The anatomy of a DQG certificate for methyllithium (LiCH₃), (6e, 9o)

The model geometry is C3v, with these bond lengths in Å: Li–C 1.98; each C–H 1.10. Angle: H1–C–H2 106°. H is the Coulomb Hamiltonian of 6 electrons in the 9 natural orbitals of a ¹A′ CASSCF/cc-pVDZ solution, with 3 inner orbitals (3 a′) kept full. This finite model is defined by its integrals in double precision, and its lower bounds say nothing about the continuum.

Orbitals (Cs labels; main atomic weights; outer means beyond the valence shells):
1 (a′): σ(C–H); H 1s 42%, C 2p 39%
2 (a′): σ(C–H1); C 2p 54%, H1 1s 31%
3 (a″): σ(C–H2, C–H3); C 2p 54%, H2/H3 1s 46%
4 (a′): σ*(C–H); H 1s 50%, C 2s 30%
5 (a′): σ*(C–H1); C 2p 43%, H1 1s 34%
6 (a″): σ*(C–H2, C–H3); H2/H3 1s 51%, C 2p 43%
7 (a″), 8 (a′), 9 (a′): outer

The determinant Φ with occupations |222000000⟩ lies at −47.0204 hartree. E is H's lowest singlet eigenvalue, in millihartree (mEh) from there, and −E will be called the correlation energy. Which spin and symmetry blocks of the D, Q and G conditions carry the lower bound, and which squares hold its slack?

Energy bounds are rounded outwards (lower ones down, upper ones up). The gaps and percentages that follow come from the printed numbers, except the channels' shares in Φ and Ψ, which are rounded to add up to 100%.

⟨H⟩ is linear in the one- and two-electron density matrices (the moments), so its minimum under conditions that every state obeys is a lower bound, here certified in interval arithmetic. The minimizing moments are called the optimum. With annihilators a, occupations n = a†a and their total N, ⟨B†B⟩ ≥ 0 for any linear combination B of monomials aa (D), a†a† (Q) or a†a (G). The moments are spin-invariant, and obey the sum rules ⟨X(N − 6)⟩ = ⟨XS_z⟩ = 0 for X = 1 or a†a. So the 6 electrons form 6 singlet and 9 triplet pairs, and the 12 holes 21 and 45. The singlet operators are P(p,q) = (a_p↑a_q↓ + a_q↑a_p↓)/√2, P(p,p) = a_p↑a_p↓ and C(p,q) = (a†_p↑a_q↑ + a†_p↓a_q↓)/√2, and the triplets are represented by R(p,q) = a_p↑a_q↑ and M(p,q) = a†_p↑a_q↓. Each condition thus splits into a singlet and a triplet channel, which are matrices with a row for each operator.

Full CI (1,292 ¹A′ functions) gives a state Ψ with the leading weights |222000000⟩ 0.960, |112110000⟩ 0.0046, |121101000⟩ 0.0046, |220002000⟩ 0.0039, |202020000⟩ 0.0039, |022200000⟩ 0.0033 and occupations 1.976, 1.971, 1.971, 0.022, 0.020, 0.020, 0.008, 0.008, 0.005. Ψ proves E ≤ −80.28 and is numerically exact, so a lower bound's gap to that is its own slack. DQG gives E ≥ −89.13 in 1.0 s, a gap of 8.85 mEh, or 11% of the correlation energy.

The multipliers found write H − L = Σ w B†B, with L the bound and w ≥ 0 in mEh, up to the sum rules and the spin average. So in Φ the squares add up to −L = 89.13 mEh. These are the largest, with the leading terms of each normalized B (all such details are uncertified).
block | terms of B that annihilate Φ | its other terms | w | ⟨B†B⟩ in Φ | product
G singlet A′ | 0.57 C(1,4) + 0.49 C(2,5) − 0.49 C(3,6) + … | 0.10 C(4,1) + 0.09 C(5,2) − 0.09 C(6,3) + 0.04 C(7,3) + 0.04 C(8,2) + … | 1139 | 0.032 | 36.4
G triplet A′ | 0.55 M(1,4) + 0.49 M(2,5) − 0.49 M(3,6) + … | −0.07 M(4,1) − 0.06 M(5,2) + 0.06 M(6,3) + … | 584 | 0.013 | 7.59
G singlet A′ | 0.45 C(2,9) + 0.36 C(1,8) − 0.34 C(2,8) + … | 0.10 C(3,3) − 0.10 C(2,2) + 0.04 C(7,3) − 0.04 C(8,2) + 0.03 C(8,1) + … | 997 | 0.0073 | 7.28
G singlet A″ | 0.45 C(3,9) + 0.36 C(1,7) + 0.34 C(2,7) + … | 0.04 C(7,2) + 0.04 C(8,3) + 0.03 C(7,1) − 0.03 C(5,3) + 0.03 C(6,2) + … | 997 | 0.0072 | 7.18
That is 66% of the sum.

In Ψ they add up to the gap, and the bound would be exact if every B annihilated Ψ. These are the largest there.
block | terms of B that annihilate Φ | its other terms | w | ⟨B†B⟩ in Ψ | product
G singlet A″ | 0.52 C(2,3) − 0.52 C(3,2) − 0.41 C(5,6) + … | none above 0.01 | 139 | 0.0035 | 0.487
G singlet A′ | 0.60 C(1,2) + 0.54 C(4,5) + 0.29 C(2,4) + … | −0.07 C(2,2) + 0.07 C(3,3) + 0.02 C(4,2) − 0.02 C(8,1) + 0.01 C(5,1) + … | 293 | 0.0014 | 0.410
G singlet A″ | 0.60 C(1,3) − 0.54 C(4,6) + 0.29 C(3,4) + … | 0.02 C(4,3) − 0.02 C(7,1) − 0.01 C(6,1) − 0.01 C(9,3) + 0.01 C(5,3) + … | 293 | 0.0014 | 0.410
D singlet A′ | 0.54 P(9,9) − 0.36 P(4,9) + 0.32 P(8,8) + … | 0.07 P(2,2) + 0.07 P(3,3) + 0.07 P(1,1) | 486 | 0.00077 | 0.374
That is 19% of the sum.

Each channel's share of those two sums, over all its squares before rounding, and the bound without it:
channel | rows | in Φ | in Ψ | E ≥ without it | factor on the gap
D singlet | 45 | 13% | 21% | −97.34 | ×1.93
D triplet | 36 | < 1% | 17% | −93.19 | ×1.46
Q singlet | 45 | 9% | 5% | −91.16 | ×1.23
Q triplet | 36 | < 1% | < 1% | −89.13 | ×1.00
G singlet | 81 | 61% | 42% | −303 | ×25.2
G triplet | 81 | 17% | 15% | −99.32 | ×2.15

Without the G singlet, the optimum violates G, for example on orbitals 1 [σ(C–H)], 2 [σ(C–H1)], 4 [σ*(C–H)] and 5 [σ*(C–H1)]. Take B₁ = a†₄↓a₁↓, B₂ = a†₁↑a₄↑ and B₃ = a†₂↑a₅↑.
rounded mean of | Ψ | optimum
B₁†B₁ = n₁↓(1−n₄↓) = n₁↓ − n₁↓n₄↓ | 0.985 | 0.947
B₂†B₂ = (1−n₁↑)n₄↑ = n₄↑ − n₁↑n₄↑ | 0.008 | 0.042
B₃†B₃ = (1−n₂↑)n₅↑ = n₅↑ − n₂↑n₅↑ | 0.008 | 0.038
B₁†B₂ = a†₁↓a₄↓a†₁↑a₄↑ = a†₁↑a†₁↓a₄↓a₄↑ | −0.058 | −0.185
B₁†B₃ = a†₁↓a₄↓a†₂↑a₅↑ = a†₁↓a†₂↑a₅↑a₄↓ | −0.039 | −0.168
B₂†B₃ = a†₄↑a₁↑a†₂↑a₅↑ = −a†₂↑a†₄↑a₅↑a₁↑ | 0.006 | 0.000
For B = B₁ + 2B₂ + 2B₃, the last column gives ⟨B†B⟩ = 0.947 + 4×0.042 + 4×0.038 − 4×0.185 − 4×0.168 + 8×0.000 = −0.145, against 0.709 in Ψ.

Without the G triplet, the optimum violates G, for example on orbitals 1 [σ(C–H)], 3 [σ(C–H2, C–H3)], 4 [σ*(C–H)] and 6 [σ*(C–H2, C–H3)]. Take B₁ = a†₄↑a₁↓, B₂ = a†₆↑a₃↓ and B₃ = a†₃↑a₆↓.
rounded mean of | Ψ | optimum
B₁†B₁ = n₁↓(1−n₄↑) = n₁↓ − n₁↓n₄↑ | 0.9820 | 0.9832
B₂†B₂ = n₃↓(1−n₆↑) = n₃↓ − n₃↓n₆↑ | 0.9811 | 0.9793
B₃†B₃ = (1−n₃↑)n₆↓ = n₆↓ − n₃↑n₆↓ | 0.0054 | 0.0083
B₁†B₂ = a†₁↓a₄↑a†₆↑a₃↓ = −a†₁↓a†₆↑a₄↑a₃↓ | −0.0035 | −0.0014
B₁†B₃ = a†₁↓a₄↑a†₃↑a₆↓ = a†₁↓a†₃↑a₆↓a₄↑ | −0.0249 | −0.0508
B₂†B₃ = a†₃↓a₆↑a†₃↑a₆↓ = −a†₃↑a†₃↓a₆↓a₆↑ | 0.0629 | 0.0935
For B = B₁ − B₂ + 12B₃, the last column gives ⟨B†B⟩ = 0.9832 + 0.9793 + 144×0.0083 + 2×0.0014 − 24×0.0508 − 24×0.0935 = −0.3027, against 0.6405 in Ψ.

Without the D singlet, the optimum violates D, for example on orbitals 5 [σ*(C–H1)] and 6 [σ*(C–H2, C–H3)]. Take B₁ = a₆↓a₆↑ and B₂ = a₅↓a₅↑.
rounded mean of | Ψ | optimum
B₁†B₁ = n₆↑n₆↓ | 0.005 | 0.000
B₂†B₂ = n₅↑n₅↓ | 0.005 | 0.000
B₁†B₂ = a†₆↑a†₆↓a₅↓a₅↑ | 0.002 | −0.008
In the last column B₁ has a mean square of about zero, which by Cauchy–Schwarz leaves no room for such a cross term. For B = B₁ + B₂, ⟨B†B⟩ = 0.000 + 0.000 − 2×0.008 = −0.016, against 0.014 in Ψ.

Without the D triplet, the optimum violates D, for example on orbitals 2 [σ(C–H1)], 3 [σ(C–H2, C–H3)], 5 [σ*(C–H1)] and 6 [σ*(C–H2, C–H3)]. Take B₁ = a₅↑a₂↑ and B₂ = a₆↑a₃↑.
rounded mean of | Ψ | optimum
B₁†B₁ = n₂↑n₅↑ | 0.0020 | 0.0003
B₂†B₂ = n₃↑n₆↑ | 0.0020 | 0.0003
B₁†B₂ = a†₂↑a†₅↑a₆↑a₃↑ | 0.0010 | 0.0018
In the last column the cross term's size exceeds the Cauchy–Schwarz limit √(0.0003×0.0003) = 0.0003. For B = B₁ − B₂, ⟨B†B⟩ = 0.0003 + 0.0003 − 2×0.0018 = −0.0030, against 0.0020 in Ψ.

Without the Q singlet, the optimum violates Q, for example on orbitals 1 [σ(C–H)], 2 [σ(C–H1)] and 4 [σ*(C–H)]. Take B₁ = a†₄↑a†₄↓, B₂ = a†₂↑a†₂↓ and B₃ = a†₁↑a†₁↓.
rounded mean of | Ψ | optimum
B₁†B₁ = (1−n₄↑)(1−n₄↓) = 1 − n₄↑ − n₄↓ + n₄↑n₄↓ | 0.9829 | 0.9848
B₂†B₂ = (1−n₂↑)(1−n₂↓) = 1 − n₂↑ − n₂↓ + n₂↑n₂↓ | 0.0076 | 0.0085
B₃†B₃ = (1−n₁↑)(1−n₁↓) = 1 − n₁↑ − n₁↓ + n₁↑n₁↓ | 0.0049 | 0.0063
B₁†B₂ = a₄↓a₄↑a†₂↑a†₂↓ = a†₂↑a†₂↓a₄↓a₄↑ | −0.0236 | −0.0292
B₁†B₃ = a₄↓a₄↑a†₁↑a†₁↓ = a†₁↑a†₁↓a₄↓a₄↑ | −0.0576 | −0.0785
B₂†B₃ = a₂↓a₂↑a†₁↑a†₁↓ = a†₁↑a†₁↓a₂↓a₂↑ | 0.0036 | −0.0017
For B = B₁ + 4B₂ + 9B₃, the last column gives ⟨B†B⟩ = 0.9848 + 16×0.0085 + 81×0.0063 − 8×0.0292 − 18×0.0785 − 72×0.0017 = −0.1379, against 0.5350 in Ψ.

Dropping a single symmetry block of G gives these lower bounds, and factors on the gap.
symmetry | rows | singlet | triplet
A′ | 45 | −292 (×23.9) | −97.93 (×1.99)
A″ | 36 | −108.9 (×3.23) | −89.97 (×1.09)